Four bosons in a triple well, in one dimension

Four bosons (ħ = m = 1) move in the continuum on the whole line, in the potential v(x) = −5 exp(−(x + 2.5)²/0.5625) − 5 exp(−x²/0.5625) − 4 exp(−(x − 2.5)²/0.5625). They have the softened dipolar repulsion w(r) = 1/(r² + 1)^(3/2). E is the lowest level, and E′ the second level.

Bounds, including those on v, orbital energies and Onsager's cost, are rounded outwards (lower ones down, upper ones up). Gaps and the percentage recovered come from the printed numbers.

Cutting the line at ±6 with Neumann conditions can only lower E, and v ≥ −0.001 outside. With one, two, three or four particles out there, their repulsion dropped and the rest bounded as below, the energy is at least −8.962 − 0.001 = −8.963, −6.416 − 2 × 0.001 = −6.418, −3.280 − 3 × 0.001 = −3.283 or −4 × 0.001 = −0.004. So a lower bound for |x| < 6 holds on the whole line, up to −8.963.

Inside the cuts, orbitals 1 to 3 have energies of at least −3.280, −3.192, −2.454. Dropping w gives E ≥ −4 × 3.280 = −13.120.

Onsager: w is positive definite, so the four particles with countercharges 1.4, 1.4 and 0.5 at −2.5, 0 and 2.5 have energy ≥ 0, self-terms included. In place of their repulsion, v gains 1.4w(|x + 2.5|) + 1.4w(|x|) + 0.5w(|x − 2.5|), at a cost of ½(4 + 1.4² + 1.4² + 0.5²)w(0) + 2.66w(2.5) + 0.7w(5) ≤ 4.227. The new levels inside the cuts give E ≥ −4 × 2.057 − 4.227 = −12.455, recovering 37% of w's effect (about 1.78).

A preliminary trial state gives E ≤ −11.33. Bazley's inequality w ≥ P[P(w + c)⁻¹P]⁻¹P − c holds for any projection P and shift c > 0. If P keeps the orbital products with energy under the cutoff −11.33 + 6c, all others stay at or above −11.33, and a finite matrix gives the bound. Projected singly, the pairs in the orbitals (1,1,1,1), even or odd under exchange, would trade means for harmonic means:
pair | number | ⟨w⟩ | 1/⟨1/(w + 0.2)⟩ − 0.2
(1,1) even | 6 | 0.400 | 0.202
First order is about −13.120 + 6 × 0.400 ≈ −10.720. The cutoff −10.13 keeps 19 states and gives −11.461. The best trial state's main configurations in the first eight orbitals have these uncertified weights.
orbitals | energy | in that matrix's lowest state | in the best trial state
(1,1,1,3) | −3 × 3.280 − 2.454 = −12.294 | 0.2184 | 0.4142
(1,1,1,1) | −4 × 3.280 = −13.120 | 0.4185 | 0.2801
(1,1,2,2) | −2 × 3.280 − 2 × 3.192 = −12.944 | 0.1581 | 0.0999
(1,2,2,3) | −3.280 − 2 × 3.192 − 2.454 = −12.118 | 0.0505 | 0.0966
(2,2,2,2) | −4 × 3.192 = −12.768 | 0.1219 | 0.0659
(1,1,2,3) | −2 × 3.280 − 3.192 − 2.454 = −12.206 | 0.0142 | 0.0213
(2,2,2,3) | −3 × 3.192 − 2.454 = −12.030 | 0.0139 | 0.0178
all others | – | 0.0045 | 0.0042

Rayleigh–Ritz with walls at ±6 gives upper bounds, and gaps are relative to w's effect, 1.78.
c | cutoff | Neumann states | lower | upper | gap | time
0.2 | −10.13 | 19 | −11.47 | −11.33 | 7.9% | 30 ms
0.5 | −8.33 | 59 | −11.402 | −11.334 | 3.8% | 30 ms
1 | −5.33 | 204 | −11.356 | −11.342 | 0.79% | 60 ms
2 | 0.67 | 1116 | −11.3460 | −11.3441 | 0.11% | 0.59 s
With fewer states, Neumann cuts at ±3 give −12.924 inside but only −13.459 outside, and walls there give −9.802. Neumann cuts at ±4 give −11.390 inside and −9.075 outside, and walls there give −11.303. Altogether −11.3460 ≤ E ≤ −11.3441.

The same method encloses the other states.
state | bound without w (inside the cuts) | main orbitals and weight | lower | upper | minus E
second level | −13.032 | (1,1,1,3), 35% | −11.2136 | −11.2115 | [0.1305, 0.1345]
third level | −12.944 | (2,2,2,3), 62% | −11.0970 | −11.0953 | [0.2471, 0.2507]

Other repulsions give:
w | E | E′ − E
0.1/(r² + 1)^(3/2) | [−12.90112, −12.90095] | [0.16339, 0.16379]
0.25/(r² + 1)^(3/2) | [−12.60665, −12.60585] | [0.24085, 0.24275]
0.5/(r² + 1)^(3/2) | [−12.1492, −12.1466] | [0.3314, 0.3363]
1.5/(r² + 1)^(3/2) | [−10.8355, −10.8293] | [0.2068, 0.2200]